Magnetization curves of an Ising model on the centred square lattice, with J₁, J₂ and J₃

The infinite centred square lattice consists of the integer points (x, y), of type A where x + y is even and B where it is odd, with metric R² = x² + y². Each site has a spin σ = ±1, and H = Σ J σᵢσⱼ, counting each pair once, with couplings labelled by symmetry class.

class | R² | example | pairs per site
1 | 1 | (0,0) to (1,0), A–B | 2
2 | 2 | (0,0) to (1,1), A–A | 1
3 | 4 | (0,0) to (2,0), A–A | 1

Bound the least energy per site E₀ at each magnetization M from 0 to 1, for (J₁, J₂, J₃) = (2, −1, 1), (4, 1, 1), (4, 2, 1), (12, 7, 12) and (10, 4, −1).

With spatial averages M = ⟨σ⟩ and C = ⟨σᵢσⱼ⟩, the energy per site is E = 2J₁C₁ + J₂C₂ + J₃C₃. An inequality that holds in every state of a small cluster can be averaged over all the cluster's symmetry images. That makes it a linear constraint on these moments in any configuration, periodic or not. Below, a, b, c, … are the values on a cluster's sites, in order, and brackets give the classes of their pairs. Coexisting domains of two structures attain the chord between their points (M, E). Kanamori's method proves a chord to be E₀ by writing E minus the chord as a sum of nonnegative terms. Overall M = (M_A + M_B)/2.

For (2, −1, 1), E = 4C₁ − C₂ + C₃. A search of periodic cells suggests these structures, with moments (M_A, M_B, C₁, C₂, C₃):
I: σ = −1 on type A and σ = +1 on type B; (−1, 1, −1, 1, 1); M = 0, E = −4
II: σ = −1 only where x − y ≡ 0 mod 4 (4-site cell); (0, 1, 0, 0, −1); M = 1/2, E = −1
III: σ = +1 everywhere; (1, 1, 1, 1, 1); M = 1, E = 4

On the pair a (0,0), b (1,0) [types AB; in class 1], L₁ = ⟨(1−a)(1−b)⟩ = 1 − M_A − M_B + C₁ ≥ 0.
On the right triangle a (0,0), b (2,0), c (1,1) [types AAA; ac, bc in class 2; ab in 3], ⟨(a+b−c)²⟩ = 3 − 4C₂ + 2C₃ ≥ 1, as the sum is odd, so L₂ = 1 − 2C₂ + C₃ ≥ 0.
On (0,0), (1,0), (2,0) [types ABA; ab, bc in 1; ac in 3], (a+b+c)² ≥ 1 gives L₃ = 1 + 2C₁ + C₃ ≥ 0.
Chord I–II is exact, as E − (6M − 4) = 3L₁ + (1/2)L₂ + (1/2)L₃ ≥ 0.
On (0,0), (2,0) [types AA; in class 3], L₄ = ⟨(1−a)(1−b)⟩ = 1 − 2M_A + C₃ ≥ 0.
Chord II–III is exact, as E − (10M − 6) = 4L₁ + (1/2)L₂ + (1/2)L₄ + (1 − M_B) ≥ 0.

So in a field, with energy E − hM, M = 0 for 0 < h < 6, M = 1/2 for 6 < h < 10 and M = 1 for h > 10. A linear program at fixed M also bounds E₀, starting from the range that the one-site moments leave each term alone (Fréchet's inequalities). The table gives its bound at the M of I and II as larger clusters are admitted, and the worst gap there, relative to the 4 by which I beats a random arrangement with the same M, which has E = 0.

M | 0 | 1/2 | gap
each term alone (Fréchet) | −6 | −2 | 50%
plus L on ≤ 3 sites | −4 | −1 | 0

For (4, 1, 1), E = 8C₁ + C₂ + C₃. The candidates are:
I: M = 0, E = −6
IV: σ = −1 only at (0,0), (1,1), (1,3), with periods (2,2), (2,−2) (8-site 2×2 cell); (−1/2, 1, −1/2, 0, 0); M = 1/4, E = −4
II: M = 1/2, E = −1
V: σ = −1 only at (0,0), with periods (2,2), (2,−2) (8-site 2×2 cell); (1/2, 1, 1/2, 0, 0); M = 3/4, E = 4
III: M = 1, E = 10

On (0,0), (1,0), (1,1) [types ABA; ab, bc in 1; ac in 2], (a+b+c)² ≥ 1 gives L₅ = 1 + 2C₁ + C₂ ≥ 0.
Chord I–IV is exact, as E − (8M − 6) = 4L₁ + L₃ + L₅ ≥ 0.
On the centred square a (1,−1), b (0,0), c (1,0), d (2,0), e (1,1) [types AABAA; ac, bc, cd, ce in 1; ab, ad, be, de in 2; ae, bd in 3], ⟨(a+b+c+d+e)²⟩ = 5 + 8C₁ + 8C₂ + 4C₃ ≥ 1, so L₆ = 1 + 2C₁ + 2C₂ + C₃ ≥ 0.
Chord IV–II is exact, as E − (12M − 7) = 6L₁ + (1/2)L₃ + (1/2)L₆ ≥ 0.
On the square a (1,−1), b (0,0), c (2,0), d (1,1) [types AAAA; ab, ac, bd, cd in 2; ad, bc in 3], ⟨(a+b+c+d−1)²⟩ = 5 − 8M_A + 8C₂ + 4C₃ ≥ 1, so L₇ = 1 − 2M_A + 2C₂ + C₃ ≥ 0.
Chord II–V is exact, as E − (20M − 11) = 8L₁ + (1/2)L₄ + (1/2)L₇ + 2(1 − M_B) ≥ 0.
On (0,0), (1,1) [types AA; in class 2], L₈ = ⟨(1−a)(1−b)⟩ = 1 − 2M_A + C₂ ≥ 0.
Chord V–III is exact, as E − (24M − 14) = 8L₁ + L₄ + L₈ + 4(1 − M_B) ≥ 0.
So M = 0 for 0 < h < 8, M = 1/4 for 8 < h < 12, M = 1/2 for 12 < h < 20, M = 3/4 for 20 < h < 24 and M = 1 for h > 24. At M = 0 the linear program's bound, with Fréchet's inequalities always kept, drops from −6 to −7 without L₅. No other single L matters there.

For (4, 2, 1), E = 8C₁ + 2C₂ + C₃. The candidates are:
I: M = 0, E = −5
IV: M = 1/4, E = −4
VI: σ = −1 only at (0,0), with periods (2,0), (0,2) (4-site √2×√2 cell); (0, 1, 0, −1, 1); M = 1/2, E = −1
V: M = 3/4, E = 4
III: M = 1, E = 11

Chord I–IV is exact, as E − (4M − 5) = 2L₁ + L₃ + 2L₅ ≥ 0.
Chord IV–VI is exact, as E − (12M − 7) = 6L₁ + L₆ ≥ 0.
Chord VI–V is exact, as E − (20M − 11) = 8L₁ + L₇ + 2(1 − M_B) ≥ 0.
Chord V–III is exact, as E − (28M − 17) = 8L₁ + L₄ + 2L₈ + 6(1 − M_B) ≥ 0.
So M = 0 for 0 < h < 4, M = 1/4 for 4 < h < 12, M = 1/2 for 12 < h < 20, M = 3/4 for 20 < h < 28 and M = 1 for h > 28. At M = 0 the linear program's bound drops from −5 to −7 without L₅. No other single L matters there.

For (12, 7, 12), E = 24C₁ + 7C₂ + 12C₃. The candidates are:
VII: σ = +1 only where x − y ≡ 0 mod 4 (4-site cell); (0, −1, 0, 0, −1); M = −1/2, E = −12
II: M = 1/2, E = −12
V: M = 3/4, E = 12
III: M = 1, E = 43

Chord VII–II is exact, as E + 12 = (17/2)L₃ + (7/2)L₆ ≥ 0.
Chord II–V is exact, as E − (96M − 60) = 24L₁ + (17/2)L₄ + (7/2)L₇ + 24(1 − M_B) ≥ 0.
Chord V–III is exact, as E − (124M − 81) = 24L₁ + 12L₄ + 7L₈ + 38(1 − M_B) ≥ 0.
So M = 1/2 for 0 < h < 96, M = 3/4 for 96 < h < 124 and M = 1 for h > 124.

For (10, 4, −1), E = 20C₁ + 4C₂ − C₃. The candidates are:
I: M = 0, E = −17
VI: M = 1/2, E = −5
III: M = 1, E = 23

Chord I–VI is exact, as E − (24M − 17) = 12L₁ + 4L₅ + (1 − C₃) ≥ 0.
Chord VI–III is exact, as E − (56M − 33) = 20L₁ + 4L₈ + 8(1 − M_B) + (1 − C₃) ≥ 0.
So M = 0 for 0 < h < 24, M = 1/2 for 24 < h < 56 and M = 1 for h > 56. At M = 0 the linear program's bound drops from −17 to −21 without L₅. No other single L matters there.

The searches whose results were kept took under 0.01 s, with candidate clusters and inequalities already listed.